Boundary terms in a cluster bound for the Hubbard model on the Union Jack lattice at n = 1

Spin-½ electrons move on an infinite two-dimensional lattice with sites A and B in each cell. Each cell's bonds, with the far end's cell offset in brackets, are of two types:
  α (half-diagonals): A–B, B–A(1,0), B–A(0,1), B–A(1,1), with t = 1
  β (sides): A–A(1,0), A–A(0,1), with t = 0.5
Coordination numbers are 8 for A, and 4 for B.

  H = −Σ_bonds t T_ij + Σ_sites U d_i,

with T_ij = Σ_σ (c†_iσ c_jσ + h.c.), n_i = n_i↑ + n_i↓ and d_i = n_i↑ n_i↓. Here U = 8. There is n = 1 electron per site, and e is the ground-state energy per site.

Take the cluster B00 A01 B01 A10 B10 A11, with sites numbered 1 to 6 in that order. Sites are named by position, so B10 is site B of cell (1,0). Which equalities between the means of equivalent operators raise its lower bound on e most, once the weights of H's own terms are optimized?

Bounds are rounded outwards (lower ones down, upper ones up). Gaps and percentages come from the printed numbers.

Averaging a ground state over the lattice's symmetries keeps its energy and gives equivalent terms equal means. So if a cluster operator h has the same total coefficient, for each type of term, as one cell of H − μ Σ n_i, then 2e − 2μ = ⟨h⟩, which is at least the lowest level λ of h over all sectors of particle number and Sᶻ. Each bound has its own best μ, and a cluster's means refer to a mixture of the lowest states of h with the right density. The cluster has the bonds α 12 14 16 23 36 45 56, β 26 46. Equal weights give
  h = −(4/7)(T_12 + T_14 + T_16 + T_23 + T_36 + T_45 + T_56) − 0.5(T_26 + T_46) + (8/3)(d_1 + d_2 + d_3 + d_4 + d_5 + d_6) − μ[(1/3)(n_1 + n_2 + n_3 + n_4 + n_5 + n_6)],
and e ≥ −0.9808 at μ ≈ 4.53. The largest sector has 400 states. Some of the means that should agree are (uncertified)
  d_2 0.093, d_6 0.112;
  T_12 0.975, T_16 0.212, T_23 0.754, T_36 0.967.
The optimized weights, at μ = 4.53, round to
  h = −1.19(T_12 + T_14)/2 − 1.18 T_16 − 0.61(T_23 + T_45)/2 − 1.02(T_36 + T_56)/2 − (T_26 + T_46)/2 + 2.52(d_2 + d_4)/2 + 5.48 d_6 + 5.74 d_1 + 2.26(d_3 + d_5)/2 − 1.56(n_2 + n_4)/2 − 2.97 n_6 − 3.21 n_1 − 1.32(n_3 + n_5)/2.
With 0, 1, 2, … electrons the lowest levels are about 0.00, −4.67, −8.09, −9.08, −9.91, −10.61, −10.821, −10.54, −10.04, −9.30, −8.39, −5.90, −2.12. The proved minimum gives e ≥ [−10.8210 + 4.53 × 2]/2 = −0.8805.

Upper bounds come from trial states. Uncorrelated sites, filled at random so as to minimize just the on-site terms, have energy 0. A Hartree–Fock state (local spins up to 0.44, hardly any net spin) gives e ≤ −0.4716. Separate strips holding 7/9 of the bonds, in matrix-product states of bond dimension 120, give e ≤ −0.4623. A gap is the distance from a lower bound to −0.4716, relative to the energy 0.4716 gained over the uncorrelated sites.

If operators F and G are equivalent in the lattice, a multiple of F − G may be added to h, and the best one forces ⟨F⟩ = ⟨G⟩. Below, operators are averaged over the permutations generated by (2 4)(3 5). We write S_i for the spin at i, X_ij = Σ_σ (c†_iσ c_jσ + h.c.) n_i,−σ, Y_ij = Σ_σ (c†_iσ c_jσ + h.c.)(n_i,−σ − n_j,−σ)² and S_ij = ½ c†_i σ c_j + h.c. (σ being the Pauli matrices). For the five types of operator whose means disagree most, among simple ones on up to three orbitals, imposing just the most violated relation gives
  X_23 − X_21, with mean 0.132: e ≥ −0.8672;
  X_36 − X_32, with mean 0.130: e ≥ −0.8697;
  S_1·S_23 − S_3·S_12, with mean 0.080: e ≥ −0.8641;
  S_2·S_36 − S_6·S_23, with mean 0.075: e ≥ −0.8653;
  n_3 S_1·S_6 − n_3 S_1·S_2, with mean 0.063: e ≥ −0.8774.
Each step below makes such trials and keeps the best, reoptimizing all coefficients. An arrow is a translation, and ~ another symmetry.
step | F | G | their sites | ⟨F⟩, ⟨G⟩ before | both after | lower bound | its rise as a share of the starting gap
1 | S_1·S_23 | S_3·S_12 | B00 A01 B01 ~ B01 B00 A01 | 0.088, 0.008 | 0.033 | −0.8641 | 4.0%
2 | Y_23 | Y_36 | A01 B01 ~ B01 A11 | 0.672, 0.614 | 0.600 | −0.8590 | 1.2%
3 | S_2·S_16 | S_6·S_23 | A01 B00 A11 ~ A11 A01 B01 | −0.029, −0.060 | −0.051 | −0.8556 | 0.8%
4 | n_1 S_2·S_3 | n_3 S_1·S_2 | B00 A01 B01 ~ B01 B00 A01 | −0.223, −0.275 | −0.271 | −0.8540 | 0.4%
5 | S_3·S_26 | S_1·S_26 | B01 A01 A11 ~ B00 A01 A11 | −0.052, −0.099 | −0.078 | −0.8515 | 0.6%
6 | Y_16 | Y_12 | B00 A11 ~ B00 A01 | 0.613, 0.578 | 0.579 | −0.8485 | 0.7%
7 | S_2·S_13 | S_6·S_13 | A01 B00 B01 ~ A11 B00 B01 | −0.062, −0.098 | −0.083 | −0.8451 | 0.8%
8 | X_23 | X_21 | A01 B01 ~ A01 B00 | 0.408, 0.346 | 0.362 | −0.8423 | 0.7%
9 | n_1 T_26 | n_3 T_26 | B00 A01 A11 ~ B01 A01 A11 | 0.175, 0.152 | 0.200 | −0.8404 | 0.5%

At step 6 the largest mismatch, 0.041 between X_23 and X_21, would have gained 0.0014, against 0.0030 for the one kept.

Optimizing the weights of H's terms imposes 7 relations and gives −0.8805. Whole families, with P_ij = c†_i↑ c†_i↓ c_j↓ c_j↑ + h.c. and R_kij = c†_k↑ c†_k↓ (c_i↓ c_j↑ + c_j↓ c_i↑) + h.c., add to that:
family | more relations | lower bound | share of that gap closed
+ S_k·S_ij | 8 | −0.8545 | 6.4%
+ X_ij | 8 | −0.8591 | 5.2%
+ n_i d_j | 8 | −0.8599 | 5.0%
+ d_k S_i·S_j | 8 | −0.8648 | 3.8%
+ n_k S_i·S_j | 8 | −0.8683 | 3.0%
+ R_kij | 8 | −0.8690 | 2.8%
+ d_k T_ij | 8 | −0.8722 | 2.0%
+ Y_ij | 3 | −0.8728 | 1.9%
+ n_k T_ij | 8 | −0.8748 | 1.4%
+ n_i n_j | 3 | −0.8750 | 1.3%
+ n_k n_i n_j | 2 | −0.8787 | 0.4%
+ P_ij | 3 | −0.8791 | 0.3%
+ S_i·S_j | 3 | −0.8791 | 0.3%
+ the families on up to two orbitals together | 31 | −0.8486 | 7.8%
+ the families on up to three orbitals together | 81 | −0.8115 | 17%
The first eight families' largest mismatches at the optimized weights are S_1·S_23 0.088 against S_3·S_12 0.008; X_23 0.489 against X_21 0.357; n_3 d_6 0.071 against n_3 d_2 0.045; d_3 S_1·S_6 −0.010 against d_3 S_1·S_2 −0.025; n_3 S_1·S_6 −0.270 against n_3 S_1·S_2 −0.333; R_216 0.038 against R_236 −0.001; d_6 T_12 0.053 against d_2 T_36 0.034; Y_23 0.661 against Y_36 0.619.
The family d_i d_j, with three relations, gains next to nothing alone and has no row. The last row took 7 s from a warm start, and the nine chosen relations reach 58% of its gain over their starting point.

The gap 0.3399 of the best bound splits among the terms of H by the difference of their uncertified means:
term | coefficient per site | mean in the bound | in the best trial state | part of the gap
d_i on A | 4 | 0.0959 | 0.0592 | −0.147
d_i on B | 4 | 0.0855 | 0.0450 | −0.162
T_ij on α bonds | −2 | 0.7169 | 0.4384 | 0.557
T_ij on β bonds | −0.5 | 0.2070 | 0.0235 | 0.092

Result: −0.8115 ≤ e ≤ −0.4716, a gap of 72%. The lower bound comes from adding the families on up to three orbitals together, by a separate certificate that is not shown.